Barta bounds for the 2pπ level of SiH¹⁴⁺ at R = 0.8

An electron in ℝ³ has H = −½Δ − 14/r_A − 1/r_B in atomic units, with A and B fixed 0.8 apart. With ξ = (r_A+r_B)/0.8 and η = (r_B−r_A)/0.8, 2pπ is ρe^(iφ)f(ξ)g(η), in cylindrical ρ and φ, where f has no node and g has no node. We enclose its energy E without any integral.

Bounds are rounded outwards (lower ones down, upper ones up). Gaps come from the printed bounds.

The atomic ψ = ρe^(iφ)exp(−7r_A) has Hψ/ψ = −49/2 − 1/r_B, which has no floor. With both cusps, ρe^(iφ)exp(−7r_A − (1/2)r_B) has Hψ/ψ = −197/8 − (7/2)cos θ, where AB subtends θ at the electron, so −225/8 ≤ E ≤ −169/8.

For E = −(25/8)p², 2r_Ar_B(H−E) acts on fg as the sum of
X = −(ξ²−1)∂² − 4ξ∂ + p²(ξ²−1) − 12ξ and Y = −(1−η²)∂² + 4η∂ + p²(1−η²) − 10.4η.
X's lowest eigenvalue α and Y's lowest β grow with p and cancel at 2pπ, so α + β ≥ 0 at some p proves E ≥ −(25/8)p². By Barta's inequality they lie within the ranges of Xf/f and Yg/g for positive trial functions.

From below, take p = 2.878, t = (ξ−1)/(ξ+1) in [0,1), and f = (ξ+1)^(0.085) e^(−2.878ξ)h(t). Then Xf/f has the term (5.756×2.085 − 12)ξ ≥ 0.00126, and the rest is −0.6593 − 0.0922t − [t(1−t)²h″ + (2 − 13.342t − 0.17t²)h′]/h. Put h = exp(∫v dt) with v = 0.007. That makes the rest
−0.6733 + 0.0011t + 0.0013t² − (5×10⁻⁵)t³,
which runs from −0.6733 at t = 0 to −0.6709 at 1. Adding the ξ term's 0.00126, α ≥ −0.672.
Put g = exp(∫v dη) with v = 2.62 + 0.192η. Then Yg/g = 8.2829 − 10.4η − 8.2829η² − (1−η²)(7.0564 + 1.0061η + 0.0369η²) + 4η(2.62 + 0.192η)
= 1.2265 − 0.9261η − 0.4953η² + 1.0061η³ + 0.0369η⁴,
whose turning and end values are 0.6880 at η = −1, 1.4547 at −0.42, 0.6883 at 0.73 and 0.8480 at 1. So β ≥ 0.688, α + β ≥ 0.016, and E ≥ −(25/8)(2.878)² ≥ −25.89. Here and below, coefficients are shown rounded, but each step and value uses the exact ones.

From above, take p = 2.86, and f = (ξ+1)^(0.09) e^(−2.86ξ)h(t). Then Xf/f has the term (5.72×2.09 − 12)ξ ≤ −0.0452, and the rest is −0.6948 − 0.0981t − [t(1−t)²h″ + (2 − 13.26t − 0.18t²)h′]/h. Put h = exp(∫v dt) with v = 0.01. That makes the rest
−0.7148 + 0.0344t + 0.002t² − 0.0001t³,
which runs from −0.7148 at t = 0 to −0.6785 at 1. Adding the ξ term's −0.0452, α ≤ −0.723.
Put g = exp(∫v dη) with v = 2.74 + 0.04η. Then Yg/g = 8.1796 − 10.4η − 8.1796η² − (1−η²)(7.5476 + 0.2192η + 0.0016η²) + 4η(2.74 + 0.04η)
= 0.632 + 0.3408η − 0.4736η² + 0.2192η³ + 0.0016η⁴,
which runs from −0.4000 at η = −1 to 0.7200 at 1. So β ≤ 0.720, α + β ≤ −0.003, and E ≤ −(25/8)(2.86)² ≤ −25.56.

At p = 2.878, α's floor −0.672 becomes −0.76 without the coefficient 0.007. At p = 2.878, β's floor 0.688 becomes −9.64 without the coefficient 2.62 and −0.08 without the coefficient 0.192. Without (ξ+1)^(0.085), Xf/f would fall like −0.488ξ and give no bound.

Tuning p and the polynomials in the two exponents, of the listed degrees in t and η, gives these bounds on E. It starts from a fit to the finite-difference results below. The slack is how far the floors lie under α and β at the true p.
degrees | lower | upper | gap/(−E) | slack under α, β | time
0, 0 | −84.0 | −6.6 | 301% | 0.09, 11 | 4 ms
0, 1 | −28.2 | −25.6 | 10% | 0.09, 0.7 | 30 ms
1, 2 | −25.85 | −25.68 | 0.66% | 1×10⁻⁵, 0.07 | 0.1 s
1, 3 | −25.720 | −25.691 | 0.11% | 1×10⁻⁵, 0.01 | 70 ms
2, 4 | −25.6972 | −25.6934 | 0.015% | <10⁻⁶, 0.001 | 90 ms
3, 6 | −25.69411 | −25.69395 | 0.00062% | <10⁻⁶, 5×10⁻⁵ | 0.2 s
4, 8 | −25.6940104 | −25.6940056 | 1.9×10⁻⁵% | <10⁻⁶, 1×10⁻⁶ | 0.2 s

Finite differences, uncertified, give E ≈ −25.6940 and α = −β ≈ −0.7305. At degree 2, the best Yg/g touches its floor at −1.00 (weight 0.06) and 0.72 (weight 0.94), the weights being the Lagrange multipliers of the search for the highest floor. As a distribution these have ⟨η⟩ = 0.62 and ⟨η²⟩ = 0.55, against the true 0.68 and 0.51.